Cutting planes from counting electrons and coupling spins: 7 electrons in 7 orbitals of CoCO

CoCO. It lies along z. Bond lengths in Å: Co–C 1.79; C–O 1.15. We keep 7 electrons in 7 localized ROHF/def2-SVP orbitals of the doublet, and freeze the other 34. Filled in the mean field: 1 = σ(Co–C), 2 = πx(C–O), 3 = sd(Co). Half filled: 4 = πy*(C–O). Empty: 5 = σ*(Co–C), 6 = πx*(C–O), 7 = dxy(Co).

H = Σ h_pq E_pq + ½ Σ (pq|rs)(E_pq E_rs − δ_qr E_ps), where E_pq = a_p†a_q + b_p†b_q, and a and b annihilate up and down electrons. Our bounds are for this finite model, defined by these rounded integrals, with h_pq = h_qp, (pq|rs) = (qp|rs) = (rs|pq) and all others zero. All energies are in millihartree.
h11 = −3007, h22 = −2610, h33 = −2503, h44 = −2305, h55 = −1901, h66 = −2445, h77 = −2596, h13 = 201, h15 = 256, h26 = −157, h35 = 267
(11|11) = 595, (11|22) = 351, (11|33) = 365, (11|44) = 421, (11|55) = 329, (11|66) = 476, (11|77) = 365, (22|22) = 620, (22|33) = 199, (22|44) = 384, (22|55) = 206, (22|66) = 523, (22|77) = 199, (33|33) = 720, (33|44) = 290, (33|55) = 417, (33|66) = 263, (33|77) = 750, (44|44) = 390, (44|55) = 266, (44|66) = 417, (44|77) = 296, (55|55) = 328, (55|66) = 264, (55|77) = 434, (66|66) = 564, (66|77) = 264, (77|77) = 927
(12|12) = 16, (13|13) = 14, (14|14) = 62, (15|15) = 56, (16|16) = 61, (17|17) = 2, (24|24) = 9, (25|25) = 2, (26|26) = 143, (34|34) = 7, (35|35) = 72, (36|36) = 1, (37|37) = 36, (45|45) = 14, (46|46) = 16, (47|47) = 3, (56|56) = 11, (57|57) = 11, (67|67) = 1
(11|13) = −42, (11|15) = −113, (11|26) = 97, (11|35) = −30, (22|13) = −9, (22|15) = −63, (22|26) = −108, (22|35) = −5, (33|13) = −55, (33|15) = 31, (33|26) = 42, (33|35) = −169, (44|13) = −16, (44|15) = −64, (44|26) = 16, (44|35) = −17, (55|13) = −26, (55|15) = −9, (55|26) = 43, (55|35) = −62, (66|13) = −21, (66|15) = −99, (66|26) = 14, (66|35) = −14, (77|13) = −52, (77|15) = 38, (77|26) = 43, (77|35) = −178
(12|16) = 29, (12|23) = 1, (12|25) = −4, (12|36) = 1, (12|47) = 2, (12|56) = −10, (13|15) = 8, (13|26) = −7, (13|35) = 23, (14|27) = 1, (14|34) = 8, (14|45) = −8, (14|67) = 2, (15|26) = −28, (15|35) = −14, (16|23) = 1, (16|25) = −9, (16|36) = 1, (16|47) = 3, (16|56) = −22, (17|24) = 1, (17|46) = 1, (17|57) = 3, (24|37) = 1, (24|46) = 3, (25|56) = 4, (26|35) = −4, (34|45) = 6, (37|46) = 2, (37|57) = −11

How far can a lower bound on the energy E of the lowest doublet be raised by linear inequalities that can be derived by hand, with no new matrix conditions? The variational 2-RDM (two-electron reduced density matrix) lower bound, or bootstrap, is a semidefinite program. Its unknowns are the one- and two-body moments (expectation values), and it minimizes ⟨H⟩ under conditions that the true state meets. The moments that it finds, the minimizer, need not be those of any state. They can be taken real, and averaged over spin rotations and the changes of orbitals' signs that leave H unchanged. For an open shell, averaging over rotations makes the program smaller but the bound weaker. We start with the sum rules ⟨N⟩ = 7, ⟨E_pq N⟩ = 7⟨E_pq⟩ and ⟨S²⟩ = ¾, and with ⟨O†O⟩ ≥ 0 for every O that removes two electrons (the P condition), adds two (Q) or moves one (G). At each step we try several further conditions, and keep the cheapest that gains at least three quarters as much as the best.

For orbital 1, say, n1 = E11, m1 = 2 − n1, q1 = n1 − 1, S1 is its spin, and z1, s1 and d1 project on zero, single and double occupation. A configuration lists the number of electrons in each orbital. The upper bound comes from a truncated configuration-interaction (CI) trial state, here CI in the configurations 2211001, 2011021, 1211101, 0211021, 1111111 and 2201101, at −10995.151. Its main configurations, with their weights rounded down, are 2211001 97.1%, 2011021 1.8%, 1211101 0.39%, 0211021 0.24%, 2201101 0.18%, 1111111 0.18%. We build several such states with the help of full CI, which is affordable here, and pick one with a small error. Full CI also guides the search, by showing how much is left to gain. Numbers are computed in floating point unless they are called proved. Proved bounds are rounded outwards. Unproved energies and gains can be off by 1 in their last digit, as we round them so that they add up. Working uses the printed numbers, an expectation value given without working uses the unrounded moments, and a 0 may be a small number rounded.

Step 1. P, Q and G give −11027.290, which leaves a gap of 32.139. We show a few of the moments, rounded, in units of 10⁻³. We mostly pick ones that differ a lot from the trial state's, or that a test below depends on.
moment | meaning | trial state | minimizer
d6 | πx*(C–O) doubly occupied | 21 | 30
s4 | πy*(C–O) singly occupied | 1000 | 474
q3n5 | excess electrons in sd(Co) times electrons in σ*(Co–C) | −2 | −131
q4n6 | excess electrons in πy*(C–O) times electrons in πx*(C–O) | 0 | −80
S3·S4 | spin correlation of sd(Co) and πy*(C–O) | −447 | 24
S6·S7 | spin correlation of πx*(C–O) and dxy(Co) | 0 | −73
E53 | an electron from sd(Co) to σ*(Co–C) | −30 | 360
Against the trial state, the minimizer changes the terms of H that move no electrons by +115.12. Among the others, it saves most on moving an electron from sd(Co) to σ*(Co–C) (−90.40).

To find the numbered tests, we scan thousands of simple inequalities at the minimizer, and pick a few that it breaks, favouring short ones with a large estimated gain.

(1) The spin of dxy(Co) can couple to πx*(C–O) only while that holds one electron, and S6·S7 is −¾ in a singlet and ¼ in a triplet. So S6·S7 ≥ −¾ s6.
⟨¾ s6 + S6·S7⟩ = ¾(47) + (−73) ≈ −38, which is impossible. The trial state gives 1.3.

(2) An odd number of electrons in πx(C–O), πy*(C–O) and πx*(C–O) leaves a net spin. With Y = m2 − q4 − n6 and T = S2 − S4 + S6, Y + 2Tz is odd, so its square is at least 1, and averaging over rotations gives 3Y² + 4T² ≥ 3.
⟨Y²⟩ = ⟨1 + m2 + n6 + 2 z2 − s4 + 2 d6 − 2 m2q4 − 2 m2n6 + 2 q4n6⟩ = 1000 + 55 + 108 + 2(26) − 474 + 2(30) − 2(50) − 2(106) + 2(−80) = 329
⟨T²⟩ = ⟨¾ s2 + ¾ s4 + ¾ s6 − 2 S2·S4 + 2 S2·S6 − 2 S4·S6⟩ = ¾(3) + ¾(474) + ¾(47) − 2(−1) + 2(−2) − 2(0) = 391
⟨3Y² + 4T² − 3⟩ = 3(329) + 4(391) − 3000 = −449, which is impossible. The trial state gives 33.

(3) X = q3 + n5 + q7, the electrons in sd(Co), σ*(Co–C) and dxy(Co) less 2, takes integer values, so X² ≥ X.
⟨X⟩ = ⟨q3 + n5 + q7⟩ = 231 + 326 + (−65) = 492
⟨X²⟩ = ⟨2 + n5 − s3 + 2 d5 − s7 + 2 q3n5 + 2 q3q7 + 2 n5q7⟩ = 2000 + 326 − 644 + 2(38) − 929 + 2(−131) + 2(−85) + 2(−35) = 327
⟨½X(X − 1)⟩ = ½(327) − ½(492) = −82.5, which is impossible. The trial state gives 0.

A triangle inequality says that the probabilities of an occupation pattern on three spin orbitals and of its opposite have a nonnegative sum.
A condition's cost is its number of Lagrange multipliers: one for an equation or inequality, and r(r + 1)/2 for each spin block with r rows, which makes 3724 for P, Q and G. Its gain is the rise in the bound when we add it and solve again.
condition | cost | gain
(1) alone | 1 | 0.175
(2) alone | 1 | 1.597
(3) alone | 1 | 4.694
(3) for every choice of orbitals | 35 | 4.720
(1) for every choice of orbitals | 42 | 0.393
(2) for every choice of orbitals | 105 | 4.509
all triangle inequalities | 728 | 7.086
We keep all triangle inequalities, and the gap falls to 25.053.

Step 2.
moment | meaning | trial state | minimizer
q4 | excess electrons in πy*(C–O) | 0 | −388
z1 | σ(Co–C) empty | 2 | 25
q3q7 | excess electrons in sd(Co) times excess electrons in dxy(Co) | 0 | −60
S3·S4 | spin correlation of sd(Co) and πy*(C–O) | −447 | −29
E53 | an electron from sd(Co) to σ*(Co–C) | −30 | 307

(4) An odd number of electrons in σ(Co–C), πx(C–O) and πx*(C–O) leaves a net spin. With Y = m1 + m2 − 2 q4 − n6 − 1 and T = S1 + S2 + S6, Y + 2Tz is odd, so 3Y² + 4T² ≥ 3.
⟨Y²⟩ = ⟨5 − m1 − m2 + 4 q4 + 3 n6 + 2 z1 + 2 z2 − 4 s4 + 2 d6 + 2 m1m2 − 4 m1q4 − 2 m1n6 − 4 m2q4 − 2 m2n6 + 4 q4n6⟩ = 5000 − 55 − 56 + 4(−388) + 3(87) + 2(25) + 2(22) − 4(592) + 2(30) + 2(44) − 4(20) − 2(86) − 4(20) − 2(110) + 4(−12) = 872
⟨T²⟩ = ⟨¾ s1 + ¾ s2 + ¾ s6 + 2 S1·S2 + 2 S1·S6 + 2 S2·S6⟩ = ¾(6) + ¾(12) + ¾(26) + 2(−3) + 2(−2) + 2(−1) = 21
⟨3Y² + 4T² − 3⟩ = 3(872) + 4(21) − 3000 = −300, which is impossible. The trial state gives 0.

(5) X = q3 + n5 + 2 q7 takes integer values, so X² ≥ X.
⟨X⟩ = ⟨q3 + n5 + 2 q7⟩ = 179 + 285 + 2(−52) = 360
⟨X²⟩ = ⟨5 + n5 − s3 + 2 d5 − 4 s7 + 2 q3n5 + 4 q3q7 + 4 n5q7⟩ = 5000 + 285 − 686 + 2(22) − 4(940) + 2(−58) + 4(−60) + 4(−57) = 299
⟨½X(X − 1)⟩ = ½(299) − ½(360) = −30.5, which is impossible. The trial state gives 0.

(6) While σ(Co–C) holds one electron, the other orbitals have spin 0 or 1, to make ½ in all. Then S1·S = ½(S² + S1² − (S − S1)²) is ¾ or −¼. So S1·S ≥ −¼ s1.
⟨S1·S⟩ = ⟨¾ s1 + S1·S2 + S1·S3 + S1·S4 + S1·S5 + S1·S6 + S1·S7⟩ = ¾(6) + (−3) + (−4) + 1 + 0 + (−2) + (−4) = −7.5
⟨¼ s1 + S1·S⟩ = ¼(6) + (−7.5) = −6, which is impossible. The trial state gives 3.3. Mixing in 6/9.3 ≈ 65% of the trial state would repair it, so alone it can close at most that much of the gap.

condition | cost | gain
(4) alone | 1 | 0.729
(5) alone | 1 | 0.275
(6) alone | 1 | 0.111
(3) alone | 1 | 1.367
(4), (5) and (6) | 3 | 0.885
(6) for every choice of orbitals | 7 | 0.271
(3) for every choice of orbitals | 35 | 1.367
(5) for every choice of orbitals | 105 | 0.275
We keep (3) alone, and the gap falls to 23.686.

Step 3. The unit is now 10⁻⁴.
moment | meaning | trial state | minimizer
s4 | πy*(C–O) singly occupied | 10000 | 6598
z1 | σ(Co–C) empty | 25 | 214
q3q7 | excess electrons in sd(Co) times excess electrons in dxy(Co) | 0 | −445
S3·S4 | spin correlation of sd(Co) and πy*(C–O) | −4469 | −822
E53 | an electron from sd(Co) to σ*(Co–C) | −298 | 2554

(7) Let F be the part of H on sd(Co), σ*(Co–C) and dxy(Co), with the mean field of electrons outside (2 in orbital 1, 2 in orbital 2, 1 in orbital 4), which makes h33 = −1102.5, h55 = −630, h77 = −1175.5, h35 = 169, h37 = 0 and h57 = 0.
Diagonalizing it for each number of electrons and spin that can occur there, and rounding down to eighths, shows that F is at least: (0, 0) 0, (1, ½) −1175.5, (2, 0) −1508.875, (2, 1) −1564.125, (3, ½) −1480.375, (3, 3/2) −1426, (4, 0) −950, (4, 1) −1026.625, (5, ½) 252.5, (6, 0) 2325.
With X = n3 + n5 + n7 − 2 and T = S3 + S5 + S7, it follows that F ≥ L = −1509.375 − 152 X + 202 X² − 28 T². This is a subsystem constraint.
As plain numbers, the minimizer has ⟨F⟩ = −1536.43, ⟨X⟩ = 0.3504, ⟨X²⟩ = 0.3504 and ⟨T²⟩ = 1.4202, so ⟨F − L⟩ = −1536.43 + 1509.375 + 152(0.3504) − 202(0.3504) + 28(1.4202) ≈ −4.81, which is impossible. The trial state gives 2.59. So alone it can close at most 4.81/7.4 ≈ 65% of the gap.

(8) Let T = S4 + S7, the spin of πy*(C–O) and dxy(Co), and R = S − T. They must couple to spin ½, so T·S = ½(S² + T² − R²) is 0 if T² = 0, and otherwise has these ranges: T² = ¾, −¼ to ¾; T² = 2, −½ to 1. So T² − T·S ≥ 0.
⟨T·R⟩ = ⟨S1·S4 + S2·S4 + S3·S4 + S4·S5 + S4·S6 + S1·S7 + S2·S7 + S3·S7 + S5·S7 + S6·S7⟩ = 44 + (−11) + (−822) + 123 + 11 + (−44) + (−78) + 1961 + (−577) + (−63) = 544
With T·S = T² + T·R, ⟨T² − T·S⟩ = ⟨−T·R⟩ = −544, which is impossible. The trial state gives 2043. So alone it can close at most 544/2587 ≈ 21% of the gap.

(9) W = S1·S3 − S1·S4 vanishes unless σ(Co–C) has an unpaired electron. If only orbital 3 has one too, W ≥ −¾, and if only 4 has, W ≥ −¼. If both have, W is 0 in the quartet and ±½√3 in the doublets. So, rounding down, W ≥ −⅞ s1.
⟨⅞ s1 + S1·S3 − S1·S4⟩ = ⅞(59) + (−44) − 44 ≈ −36, which is impossible. The trial state gives 69. So alone it can close at most 36/105 ≈ 34% of the gap.

condition | cost | gain
(7) alone | 1 | 0.416
(8) alone | 1 | 0.310
(9) alone | 1 | 0.130
(4) alone | 1 | 0.000
(4), (5) and (6) | 3 | 0.092
(8) for every choice of orbitals | 21 | 0.310
(9) for every choice of orbitals | 210 | 0.130
The last addition has cut the gain of (4) from 0.729 to 0.000. We keep (7) alone, and the gap falls to 23.270.

In one more step we solve with 7 conditions, but the one that we would keep narrows the gap by under 1%. We stop without it.

Erdahl's T1 condition is ⟨O†O + OO†⟩ ≥ 0 for any sum O of products of three annihilators. The three-body terms cancel. T2 is like T1, but for products of a creator followed by two annihilators. T2′ extends T2 by letting each of its two squares add its own single annihilators, on any of the same orbitals, to O.
These three additions cost 730, and close 28% of the gap. Leaving out each addition in turn would lose 3.740, 1.570 and 0.416. For comparison, P, Q and G would leave 16.746 with all of T1 at a cost of 6958, or 10.938 with all of T2′ at a cost of 74781. On top of all of T2′, our inequalities would still gain 4.418, so it doesn't imply them all.

For the member of the multiplet with Sz = S, which S₊ annihilates, instead of the average over rotations, P, Q and G alone would cost 10675 and leave an energy gap of 22.580.

For the conditions that we kept, the Lagrange multipliers write H as a constant plus terms with nonnegative expectation values (a sum-of-squares certificate, too long to print). Rounding them and the trial state, checking in exact arithmetic and rounding the result outwards proves −11018.421 ≤ E ≤ −10995.150.
Evaluating the certificate in the trial state shows where the remaining gap is, rounded so as to add up: 2.032 in P, 6.371 in Q, 12.670 in G, 1.779 in all triangle inequalities and 0.418 in (7). The other condition has under 0.001. Full CI gives −10999.668, so 4.517 of the gap is the trial state's own error.